The best shape of cluster for the Hubbard model on the square lattice with diagonal bonds at n = 1

Spin-½ electrons move on an infinite two-dimensional lattice. The bond vectors, in the lattice basis, are of two types:
  α (sides): (1,0), (0,1), with t = 1
  β (diagonals): (1,1), (1,−1), with t = 0.5
Each site has eight bonds.

  H = −Σ_bonds t T_ij + Σ_sites U d_i,

with T_ij = Σ_σ (c†_iσ c_jσ + h.c.), n_i = n_i↑ + n_i↓ and d_i = n_i↑ n_i↓. Here U = 1. There is n = 1 electron per site, and e is the ground-state energy per site.

Which of these clusters of six sites gives the highest lower bound on e? Sites are named by position, so 10 is the site at (1,0).
  (a) 00 02 04 11 13 21
  (b) 01 02 10 13 20 22
  (c) 01 02 03 04 10 20
  (d) 01 02 11 21 30 32
  (e) 00 01 02 11 20 22
  (f) 01 02 03 10 11 14
  (g) 00 01 02 10 11 20
  (h) 01 02 10 11 12 21
  (i) 00 01 02 10 11 12

Bounds are rounded outwards (lower ones down, upper ones up), and a tiny safety margin can shift even round values. Gaps come from the printed numbers.

Averaging a ground state over the lattice's symmetries keeps its energy and gives equivalent terms equal means. So if a cluster operator h has the same total coefficient, for each type of term, as one cell of H − μ Σ n_i, then e − μ = ⟨h⟩, which is at least the lowest level λ of h over all sectors of particle number and Sᶻ. Each bound has its own best μ, and a cluster's means refer to a mixture of the lowest states of h with the right density. A cell has two α bonds and two β bonds, so with the sites numbered as listed, equal weights are:
cluster | bonds | shape | weight of a bond (α, β) | of a site
(a) | α 46, β 14 24 25 35 | tree | 2, 1/2 | 1/6
(b) | α 12 35, β 13 24 46 | path | 1, 2/3 | 1/6
(c) | α 12 23 34 56, β 15 | path | 1/2, 2 | 1/6
(d) | α 12 13 34, β 23 45 46 | triangle, three dangling sites | 2/3, 2/3 | 1/6
(e) | α 12 23 24, β 14 34 45 46 | two triangles, two dangling sites | 2/3, 1/2 | 1/6
(f) | α 12 15 23 45, β 14 25 36 | two triangles, two dangling sites | 1/2, 2/3 | 1/6
(g) | α 12 14 23 25 45 46, β 15 24 35 56 | six triangles | 1/3, 1/2 | 1/6
(h) | α 12 14 25 34 45 46, β 13 15 24 36 56 | seven triangles | 1/3, 2/5 | 1/6
(i) | α 12 14 23 25 36 45 56, β 15 24 26 35 | eight triangles | 2/7, 1/2 | 1/6

Upper bounds come from trial states. Uncorrelated sites, filled at random so as to minimize just the on-site terms, have energy 0. A Hartree–Fock state with no appreciable local spins and about equal densities on all sites gives e ≤ −1.4702. Separate strips holding 3/4 of the bonds, in matrix-product states of bond dimension 50, give e ≤ −1.2545. A gap is the distance from a lower bound to −1.4702, relative to the energy 1.4702 gained over the uncorrelated sites.

Each bound is at its best μ. N lists the particle numbers in one optimal mixture, with uncertified probabilities.
cluster | equal weights | optimized weights | gap | N | seconds
(a) | −4.5853 | −4.0001 | 172% | 4 (0.283), 5 (0.121), 6 (0.251), 8 (0.342), others (0.003) | 0.9
(b) | −4.5640 | −4.0658 | 177% | 5 (0.466), 6 (0.067), 7 (0.466), others (0.001) | 0.5
(c) | −3.8813 | −3.7557 | 155% | 6 (0.99), others (0.01) | 0.5
(d) | −3.3371 | −2.7809 | 89% | 5 (0.15), 6 (0.70), 7 (0.15) | 0.9
(e) | −2.8334 | −2.4792 | 69% | 5 (0.348), 6 (0.305), 7 (0.347) | 0.6
(f) | −3.1181 | −2.5217 | 72% | 5 (0.204), 6 (0.591), 7 (0.194), 8 (0.008), others (0.003) | 2
(g) | −2.4345 | −1.8153 | 23% | 5 (0.17), 6 (0.66), 7 (0.17) | 0.8
(h) | −2.3374 | −1.8151 | 23% | 5 (0.025), 6 (0.950), 7 (0.025) | 2
(i) | −1.9547 | −1.7898 | 22% | 6 | 0.3

Cluster (i) is best either way. Here a cluster with more bonds always gives the better optimized bound. Reweighting helps (g) most, by 0.6192.

The weights of (b), at μ = 0.5, round to
  h = −1.58 T_12 − 0.42 T_35 − 0.58 T_13 − 0.42 T_24 + 0.4 d_1 + 0.38 d_2 + 0.17 d_3 + 0.05 d_5 − 0.2 n_1 − 0.19 n_2 − 0.09 n_3 − 0.02 n_5.
With 0, 1, 2, … electrons the lowest levels are about 0.00, −1.92, −3.68, −4.14, −4.566, −4.566, −4.566, −4.566, −4.565, −4.14, −3.68, −1.92, 0.00. The proved minimum gives e ≥ −4.5663 + 0.5 = −4.0663. A separate certificate, not shown, has less rounded coefficients, and its own minimum over all particle numbers gives −4.0658.

The weights of (h), at μ = 2.27, round to
  h = −0.98(T_12 + T_25)/2 − (T_14 + T_45)/2 − 0.02(T_34 + T_46)/2 − 0.02(T_13 + T_56)/2 − 0.49 T_15 − 0.49 T_24 + 0.46(d_1 + d_5)/2 + 0.22 d_2 + 0.02(d_3 + d_6)/2 + 0.3 d_4 − 1.11(n_1 + n_5)/2 − 0.55 n_2 − 0.01(n_3 + n_6)/2 − 0.6 n_4.
The levels are about 0.00, −2.05, −4.03, −4.059, −4.079, −4.086, −4.090, −4.086, −4.075, −4.061, −3.90, −3.74, −3.54. The proved minimum gives e ≥ −4.0905 + 2.27 = −1.8205. A separate certificate with less rounded coefficients gives −1.8151.

For (i), at μ = 2.32, h is the sum over rows of the coefficient times the average of the operators.
operators | equal share | mean at equal shares (uncertified) | optimized coefficient, rounded
T_ij on α bonds, total −2:
  T_12, T_23, T_45, T_56 | 4/7 | 1.37 | −1
  T_14, T_36 | 2/7 | 0.97 | −0.48
  T_25 | 1/7 | 0.05 | −0.52
d_i, total 1:
  d_1, d_3, d_4, d_6 | 2/3 | 0.22 | 0.38
  d_2, d_5 | 1/3 | 0.21 | 0.62
n_i, total −2.32:
  n_1, n_3, n_4, n_6 | 2/3 | 1.01 | −1.08
  n_2, n_5 | 1/3 | 0.98 | −1.24
The terms that leave no choice add −(T_15 + T_24 + T_26 + T_35)/4.
The levels are about 0.00, −1.60, −3.13, −3.63, −4.109, −4.110, −4.114, −4.106, −4.094, −4.03, −3.96, −3.85, −3.64. The proved minimum gives e ≥ −4.1139 + 2.32 = −1.7939. A separate certificate with less rounded coefficients gives −1.7898. Equal weights let ⟨T_12⟩ exceed ⟨T_25⟩ by 1.32, and the optimum brings both to about 0.97.

The gap 0.3196 of (i) splits among the terms of H by the difference of their uncertified means:
term | coefficient per site | mean in the bound | in the best trial state | part of the gap
T_ij on α bonds | −2 | 0.968 | 0.775 | 0.386
T_ij on β bonds | −1 | 0.053 | 0.170 | −0.117
d_i | 1 | 0.199 | 0.250 | 0.051

Two shapes can share H, each adding its own λ. Pairing (i) with (h) gives −1.7897, and pairing it with (a), (b), (c), (d), (e), (f) or (g) gains nothing at this precision.

Result: −1.7897 ≤ e ≤ −1.4702, a gap of 22%. The lower bound comes from pairing (i) with (h), by a separate certificate that is not shown.

With U tripled, the optimized bounds become (a) −3.5564, (b) −3.6167, (c) −3.3011, (d) −2.3728, (e) −2.0641, (f) −2.0973, (g) −1.4803, (h) −1.4772 and (i) −1.4345, so the lead is unchanged.